Magnetization curves of an Ising model on the close-packed bilayer, with J₁, J₁′ and J₃

The infinite close-packed bilayer consists of the integer points (x, y, z) with z = 0 or 1 and x − y ≡ z mod 3, with metric R² = x² + xy + y² + 2z². Each site has a spin σ = ±1, and H = Σ J σᵢσⱼ, counting each pair once, with couplings labelled by symmetry class.

class | R² | example | pairs per site
1 | 3 | (0,0,0) to (1,1,0), Δz = 0 | 3
1′ | 3 | (0,0,0) to (1,0,1), Δz = ±1 | 3/2
3 | 9 | (0,0,0) to (3,0,0), Δz = 0 | 3

Bound the least energy per site E₀ at each magnetization M from 0 to 1, for (J₁, J₁′, J₃) = (20, 13, 22), (10, 7, 1), (4, 1, 1), (10, 2, −1) and (10, −3, −2).

With spatial averages M = ⟨σ⟩ and C = ⟨σᵢσⱼ⟩, the energy per site is E = 3J₁C₁ + (3/2)J₁′C₁′ + 3J₃C₃. An inequality that holds in every state of a small cluster can be averaged over all the cluster's symmetry images. That makes it a linear constraint on these moments in any configuration, periodic or not. Below, a, b, c, … are the values on a cluster's sites, in order, and brackets give the classes of their pairs. Coexisting domains of two structures attain the chord between their points (M, E). Kanamori's method proves a chord to be E₀ by writing E minus the chord as a sum of nonnegative terms.

For (20, 13, 22), E = 60C₁ + (39/2)C₁′ + 66C₃. A search of periodic cells suggests these structures, with moments (M, C₁, C₁′, C₃):
I: σ = −1 only where x + y ≡ 0 mod 2 (4-site cell); (0, −1/3, −1/3, −1/3); E = −97/2
II: σ = −1 only where x − y ≡ 0, 4 mod 9 (6-site cell); (1/3, 1/9, −1/3, −1/3); E = −131/6
III: σ = −1 only at (0,0,0), (0,2,1), with periods (2,2,0), (−2,4,0) (8-site cell); (1/2, 0, 0, 0); E = 0
IV: σ = +1 everywhere; (1, 1, 1, 1); E = 291/2

On the equilateral triangle a (0,0,0), b (3,0,0), c (0,3,0) [all pairs in class 3], ⟨(a+b+c)²⟩ = 3 + 6C₃ ≥ 1, as the sum is odd, so L₁ = 1 + 3C₃ ≥ 0.
On the centred triangle a (0,0,0), b (3,0,0), c (1,1,0), d (0,3,0) [ac, bc, cd in class 1; ab, ad, bd in 3], ⟨(a+b+c+d−1)²⟩ = 5 − 8M + 6C₁ + 6C₃ ≥ 1, so L₂ = 2 − 4M + 3C₁ + 3C₃ ≥ 0.
On the regular tetrahedron a (2,−1,0), b (0,0,0), c (1,1,0), d (1,0,1) [ab, ac, bc in 1; ad, bd, cd in 1′], ⟨(a+b+c+d−1)²⟩ = 5 − 8M + 6C₁ + 6C₁′ ≥ 1, so L₃ = 2 − 4M + 3C₁ + 3C₁′ ≥ 0.
Chord I–II is exact, as E − (80M − 97/2) = (17/2)L₁ + (27/2)L₂ + (13/2)L₃ ≥ 0.
On (0,0,0), (3,0,0) [in class 3], L₄ = ⟨(1−a)(1−b)⟩ = 1 − 2M + C₃ ≥ 0.
Chord II–III is exact, as E − (131M − 131/2) = (27/2)L₂ + (13/2)L₃ + (51/2)L₄ ≥ 0.
On (0,0,0), (1,0,1) [in class 1′], L₅ = ⟨(1−a)(1−b)⟩ = 1 − 2M + C₁′ ≥ 0.
On (0,0,0), (1,1,0) [in class 1], L₆ = ⟨(1−a)(1−b)⟩ = 1 − 2M + C₁ ≥ 0.
Chord III–IV is exact, as E − (291M − 291/2) = 66L₄ + (39/2)L₅ + 60L₆ ≥ 0.

So in a field, with energy E − hM, M = 0 for 0 < h < 80, M = 1/3 for 80 < h < 131, M = 1/2 for 131 < h < 291 and M = 1 for h > 291. A linear program at fixed M also bounds E₀, starting from the range that the one-site moment leaves each term alone (Fréchet's inequalities). The table gives its bound at the M of I, II and III as larger clusters are admitted, and the worst gap there, relative to the 97/2 by which I beats a random arrangement with the same M, which has E = 0.

M | 0 | 1/3 | 1/2 | gap
each term alone (Fréchet) | −291/2 | −97/2 | 0 | 200%
plus L on ≤ 3 sites | −203/2 | −97/2 | 0 | 109%
plus L on ≤ 4 sites | −97/2 | −131/6 | 0 | 0

For (10, 7, 1), E = 30C₁ + (21/2)C₁′ + 3C₃. The candidates are:
I: M = 0, E = −29/2
V: σ = −1 only where x + y ≡ 0 mod 3 (6-site cell); (1/3, −1/3, 1/9, 1); E = −35/6
III: M = 1/2, E = 0
IV: M = 1, E = 87/2

On (0,0,0), (1,1,0), (−1,2,0) [all pairs in class 1], (a+b+c)² ≥ 1 gives L₇ = 1 + 3C₁ ≥ 0.
On the rhombus a (2,−1,0), b (0,0,0), c (3,0,0), d (1,1,0) [ab, ac, ad, bd, cd in 1; bc in 3], ⟨(a+b+c+d−1)²⟩ = 5 − 8M + 10C₁ + 2C₃ ≥ 1, so L₈ = 2 − 4M + 5C₁ + C₃ ≥ 0.
Chord I–V is exact, as E − (26M − 29/2) = (7/2)L₃ + (3/2)L₇ + 3L₈ ≥ 0.
Chord V–III is exact, as E − (35M − 35/2) = (7/2)L₃ + (9/2)L₆ + 3L₈ ≥ 0.
Chord III–IV is exact, as E − (87M − 87/2) = 3L₄ + (21/2)L₅ + 30L₆ ≥ 0.
So M = 0 for 0 < h < 26, M = 1/3 for 26 < h < 35, M = 1/2 for 35 < h < 87 and M = 1 for h > 87. At M = 0 the linear program's bound, with Fréchet's inequalities always kept, drops from −29/2 to −43/2 without L₃ and −157/10 without L₇. No other single L matters there.

For (4, 1, 1), E = 12C₁ + (3/2)C₁′ + 3C₃. The candidates are:
I: M = 0, E = −11/2
III: M = 1/2, E = 0
IV: M = 1, E = 33/2

Chord I–III is exact, as E − (11M − 11/2) = (3/8)L₂ + (1/2)L₃ + (15/8)L₈ ≥ 0.
Chord III–IV is exact, as E − (33M − 33/2) = 3L₄ + (3/2)L₅ + 12L₆ ≥ 0.
So M = 0 for 0 < h < 11, M = 1/2 for 11 < h < 33 and M = 1 for h > 33. At M = 0 the linear program's bound drops from −11/2 to −13/2 without L₃. No other single L matters there.

For (10, 2, −1), E = 30C₁ + 3C₁′ − 3C₃. The candidates are:
VI: σ = −1 only where 3x + z ≡ 0, 4, 7 mod 9 (6-site cell); (0, −1/3, −1/9, 1); E = −40/3
V: M = 1/3, E = −38/3
VII: σ = −1 only where 3x + z ≡ 0 mod 9 (6-site cell); (2/3, 1/3, 1/3, 1); E = 8
IV: M = 1, E = 30

On a (0,0,0), b (1,1,0), c (−1,2,0), d (0,3,0), e (1,0,1), f (−1,1,1), g (0,2,1), add these lines, whose means follow the arrows:
  −(a + b + c + e + f + g) → −6M
  ab + ac + bc + ef + eg + fg → 6C₁
  3dg + ae + af + be + bg + cf + cg → 9C₁′
  −3ad → −3C₃
  bf + ce − 2ag → 0, in a further class 2, with R² = 6
Over 2⁷ states the least sum is −6, so L₉ = 2 − 2M + 2C₁ + 3C₁′ − C₃ ≥ 0.
Chord VI–V is exact, as E − (2M − 40/3) = (28/3)L₇ + L₉ + 2(1 − C₃) ≥ 0.
On the sites of L₉, add:
  −3(a + b + c + e + f + g) → −18M
  ab + ac + bc + ef + eg + fg → 6C₁
  3dg + ae + af + be + bg + cf + cg → 9C₁′
  −3ad → −3C₃
  bf + ce − 2ag → 0, in class 2
Over 2⁷ states the least sum is −10, so L₁₀ = 10 − 18M + 6C₁ + 9C₁′ − 3C₃ ≥ 0.
Chord V–VII is exact, as E − (62M − 100/3) = 28L₆ + (1/3)L₁₀ + 2(1 − C₃) ≥ 0.
Chord VII–IV is exact, as E − (66M − 36) = 3L₅ + 30L₆ + 3(1 − C₃) ≥ 0.
So M = 0 for 0 < h < 2, M = 1/3 for 2 < h < 62, M = 2/3 for 62 < h < 66 and M = 1 for h > 66.

For (10, −3, −2), E = 30C₁ − (9/2)C₁′ − 6C₃. The candidates are:
VIII: σ = +1 only where x ≡ 0 mod 3 (6-site cell); (−1/3, −1/3, 1/9, 1); E = −33/2
V: M = 1/3, E = −33/2
IV: M = 1, E = 39/2

On a (0,0,0), b (1,1,0), c (−1,2,0), d (0,3,0), e (1,0,1), f (0,2,1), add:
  bc + bd + cd + ef → 4C₁
  −(ae + be + bf + cf) − 2df → −6C₁′
  −2ad → −2C₃
  af − ce → 0, in class 2
Over 2⁶ states the least sum is −4, so L₁₁ = 2 + 2C₁ − 3C₁′ − C₃ ≥ 0.
Chord VIII–V is exact, as E + 33/2 = 9L₇ + (3/2)L₁₁ + (9/2)(1 − C₃) ≥ 0.
Chord V–IV is exact, as E − (54M − 69/2) = 27L₆ + (3/2)L₁₁ + (9/2)(1 − C₃) ≥ 0.
So M = 1/3 for 0 < h < 54 and M = 1 for h > 54. At M = 1/3 the linear program's bound drops from −33/2 to −41/2 without L₁₁. No other single L matters there.

The searches whose results were kept took 0.2 s, with candidate clusters and inequalities already listed.